Three different atoms in a one-dimensional trap

Atoms A, B and C of masses 4, 1 and 6 move on a continuous line, each in a harmonic trap with ħ = ω = 1. Pairs repel by gδ(x − x′), with g(AB) = 1, g(AC) = 0.5 and g(BC) = 5. E is the third level of even parity of the internal motion, without the centre of mass's ½.

Bounds are rounded outwards (lower ones down, upper ones up). Gaps come from the printed numbers.

In mass-scaled coordinates this is a plane oscillator, where a pair of reduced mass μ makes a δ line of strength γ = g√μ: 1√(4/5) = 0.89443 for AB, 0.5√(12/5) = 0.77460 for AC and 5√(6/7) = 4.6291 for BC. Each ordering fills a wedge of angle φ, with cos²φ = (4/5) × (12/5)/4² = 3/25 (69.73°) for BAC, cos²φ = (4/5) × (6/7)/1² = 24/35 (34.10°) for ABC and cos²φ = (12/5) × (6/7)/6² = 2/35 (76.17°) for ACB. Free levels are 1, 3, 3, 3, 5, 5, 5, 5, …, and hard cores on all three pairs give 3 + 180°/76.17° in ACB, so 3 ≤ E ≤ 5.364.

In the free states with (2, 0), (1, 1) and (0, 2) quanta along and across AB, √π V = 0.89443 × [[1, 0, 0], [0, 0, 0], [0, 0, 1/2]] + 0.77460 × [[0.4016, −0.1471, 0.1584], [−0.1471, 0.3168, 0.3768], [0.1584, 0.3768, 0.7816]] + 4.6291 × [[0.5196, −0.3470, 0.3233], [−0.3470, 0.6465, 0.0188], [0.3233, 0.0188, 0.3339]] ≈ [[3.611, −1.720, 1.619], [−1.720, 3.238, 0.379], [1.619, 0.379, 2.598]], with eigenvalues 0.638, 3.284 and 5.526, so first order estimates 3 + 3.284/√π = 4.853.

Weinstein weakens each line by letting it act on only n Hermite modes. With G their free resolvent, each negative eigenvalue of 1/γ + G(ε) is a level lifted above ε. Take ε = 3.19 and the mode exp(−x²/2), which leaves 2.69 for the motion across. On one line G = Γ(−1.095)/2Γ(−0.595) = −1.3902. Between lines √π G = Σⱼ C(2j, j) 4⁻ʲ cos²ʲφ/(2j + 1 − ε):
AB and AC: −1/2.19 − (3/50)/0.19 + (27/5000)/1.81 + 0.000540/3.81 + 5.67×10⁻⁵/5.81 + …, so the whole series gives G = −0.4340
AB and BC: −1/2.19 − (12/35)/0.19 + (216/1225)/1.81 + (864/8575)/3.81 + 0.0605/5.81 + …, so G = −1.1943
AC and BC: −1/2.19 − (1/35)/0.19 + (3/2450)/1.81 + (1/17150)/3.81 + 2.92×10⁻⁶/5.81 + …, so G = −0.3421.
On AB, AC and BC, 1/γ + G = [[1.1180 − 1.3902, −0.4340, −1.1943], [−0.4340, 1.2910 − 1.3902, −0.3421], [−1.1943, −0.3421, 0.2160 − 1.3902]], with eigenvalues −2.14, −0.0064 and 0.598. Of four free levels under 3.19, two can stay, so E ≥ 3.19. At 3.24, [[0.047, −0.391, −0.975], [−0.391, 0.220, −0.319], [−0.975, −0.319, −0.855]] lifts one of four, too few.

Rayleigh–Ritz with polynomials in each wedge's polar coordinates gives upper bounds. Gaps are relative to the shift from 3, about 1.15.
n | trial functions | lower | upper | gap | time
1 | hard cores | 3.19 | 5.37 | 190% | 70 ms
2 | 19 | 4.01 | 4.27 | 23% | 90 ms
4 | 61 | 4.1387 | 4.1479 | 0.80% | 0.12 s
8 | 127 | 4.1458 | 4.1479 | 0.18% | 0.16 s
16 | 271 | 4.14726 | 4.14781 | 0.048% | 0.35 s
32 | 433 | 4.14763 | 4.14781 | 0.016% | 0.96 s
So 4.14763 ≤ E ≤ 4.14781. Eight modes give 3.904 without AB (whose trial ⟨V⟩ is 0.156), 3.826 without AC (whose trial ⟨V⟩ is 0.227) and 3.466 without BC (whose trial ⟨V⟩ is 0.225).

The same methods enclose the other low levels of this symmetry.
level | free | bounds (lower at n = 8) | all cores hard
lowest | 1 | [2.2875, 2.2886] | 1 + 180°/76.17° ≈ 3.363 in ACB
second | 3 | [3.211609, 3.211612] | 1 + 180°/69.73° ≈ 3.581 in BAC
fourth | 3 | [4.22006, 4.22082] | 3 + 180°/69.73° ≈ 5.581 in BAC
fifth | 5 | [5.190447, 5.190457] | 1 + 360°/76.17° ≈ 5.726 in ACB
sixth | 5 | [5.256326, 5.256342] | 1 + 360°/69.73° ≈ 6.163 in BAC

Scaling all couplings:
g(AB), g(AC), g(BC) | lower at n = 16 | upper
0.1, 0.05, 0.5 | 3.1805821 | 3.1805855
0.5, 0.25, 2.5 | 3.74016 | 3.74032
2, 1, 10 | 4.5342 | 4.5354
10, 5, 50 | 5.17699 | 5.17748